Three-spin clusters in a Heisenberg magnet on a square

Site i has spin sᵢ and spin vector Sᵢ (ħ = 1). Enclose the lowest eigenvalue E₀ of
  (a) H = 2S₁·S₂ + 4S₁·S₄ + 3S₂·S₃ + 4S₃·S₄, with all spins 1/2
  (b) H = 3S₁·S₂ + 3S₁·S₄ + 2S₂·S₃ + 3S₃·S₄, with all spins 1/2
  (c) H = 3S₁·S₂ + 3S₁·S₄ + 4S₂·S₃ + 4S₃·S₄, with all spins 1/2

Bounds are rounded outwards (lower ones down, upper ones up). Percentages come from the rounded numbers as printed.

(a) Giving each term its own lowest eigenvalue, E₀ ≥ −39/4. On the doublets of three spins ½, the swaps 2Sᵢ·Sⱼ + ½ act as reflections in mirrors 60° apart. So a cluster with couplings u, v, w has the levels −(u + v + w)/4 ± R/2, with R² = u² + v² + w² − uv − uw − vw, and a quartet at (u + v + w)/4. Split H into these parts:
  2S₁·S₂ + 2S₂·S₃ has R² = 4 + 4 − 4 = 4, minimum −2
  4S₁·S₄ + 3S₃·S₄ has R² = 16 + 9 − 12 = 13, minimum −7/4 − √13/2
  S₂·S₃ + S₃·S₄ has R² = 1 + 1 − 1 = 1, minimum −1
The shared terms add up: 2 + 1 = 3 for S₂·S₃; 3 + 1 = 4 for S₃·S₄. So E₀ ≥ −19/4 − √13/2 ≥ −6.5528.

For an upper bound, take −3a + 4b, where a = (1,2)(3,4), b = (1,4)(2,3) are products of singlets (↑↓ − ↓↑)/√2. Between two of them, Sᵢ·Sⱼ is −3/4 or 3/4 times the overlap if their bonds link i to j in an odd or even number of steps, and otherwise 0. So
  ⟨a|H|a⟩ = (3/4)(−2 − 4) = −9/2
  ⟨a|b⟩ = −1/2, ⟨a|H|b⟩ = (−3/8)(−2 − 4 − 3 − 4) = 39/8
  ⟨b|H|b⟩ = (3/4)(−4 − 3) = −21/4
and ⟨H⟩ = [9·(−9/2) − 24·(39/8) + 16·(−21/4)]/[9 − 24·(−1/2) + 16] = −483/74 ≤ −6.5270.

Hence −6.5528 ≤ E₀ ≤ −6.5270, a gap of 0.40% of the trial energy's depth below the spectrum's mean (at 0). Numerically (uncertified) E₀ ≈ −6.5287, so the lower bound has 93% of the slack.

(b) Term by term, E₀ ≥ −33/4. Split H into these parts:
  3S₁·S₂ + (9/4)S₁·S₄ has R² = 9 + 81/16 − 27/4 = 117/16, minimum −21/16 − 3√13/8
  (3/4)S₁·S₄ + S₃·S₄ has R² = 9/16 + 1 − 3/4 = 13/16, minimum −7/16 − √13/8
  2S₂·S₃ + 2S₃·S₄ has R² = 4, minimum −2
Here 9/4 + 3/4 = 3 for S₁·S₄; 1 + 2 = 3 for S₃·S₄. So E₀ ≥ −15/4 − √13/2 ≥ −5.5528.

For an upper bound, take 4a − 3b, where a = (1,2)(3,4), b = (1,4)(2,3). So
  ⟨a|H|a⟩ = (3/4)(−3 − 3) = −9/2
  ⟨a|b⟩ = −1/2, ⟨a|H|b⟩ = (−3/8)(−3 − 3 − 2 − 3) = 33/8
  ⟨b|H|b⟩ = (3/4)(−3 − 2) = −15/4
and ⟨H⟩ = [16·(−9/2) − 24·(33/8) + 9·(−15/4)]/[16 − 24·(−1/2) + 9] = −819/148 ≤ −5.5337.

Hence −5.5528 ≤ E₀ ≤ −5.5337, a gap of 0.35% of the trial energy's depth below the spectrum's mean (at 0). Numerically E₀ ≈ −5.5339, so the lower bound has 99% of the slack.

(c) Term by term, E₀ ≥ −21/2. Split H into these parts:
  3S₁·S₂ + 3S₁·S₄ has R² = 9 + 9 − 9 = 9, minimum −3
  4S₂·S₃ + 4S₃·S₄ has R² = 16 + 16 − 16 = 16, minimum −4
So E₀ ≥ −7.

For an upper bound, take the state with
  S₂ + S₄ (spin 1) and S₁ + S₃ (spin 1) coupled to spin 0, with scalar product −2
In a group of sites at its largest spin p, Sᵢ acts as sᵢ/p times the group's spin, and an inner bond gives sᵢsⱼ. This gives ⟨H⟩ = 3·(−1/2) + 3·(−1/2) + 4·(−1/2) + 4·(−1/2) = −7. The bounds meet, so E₀ = −7.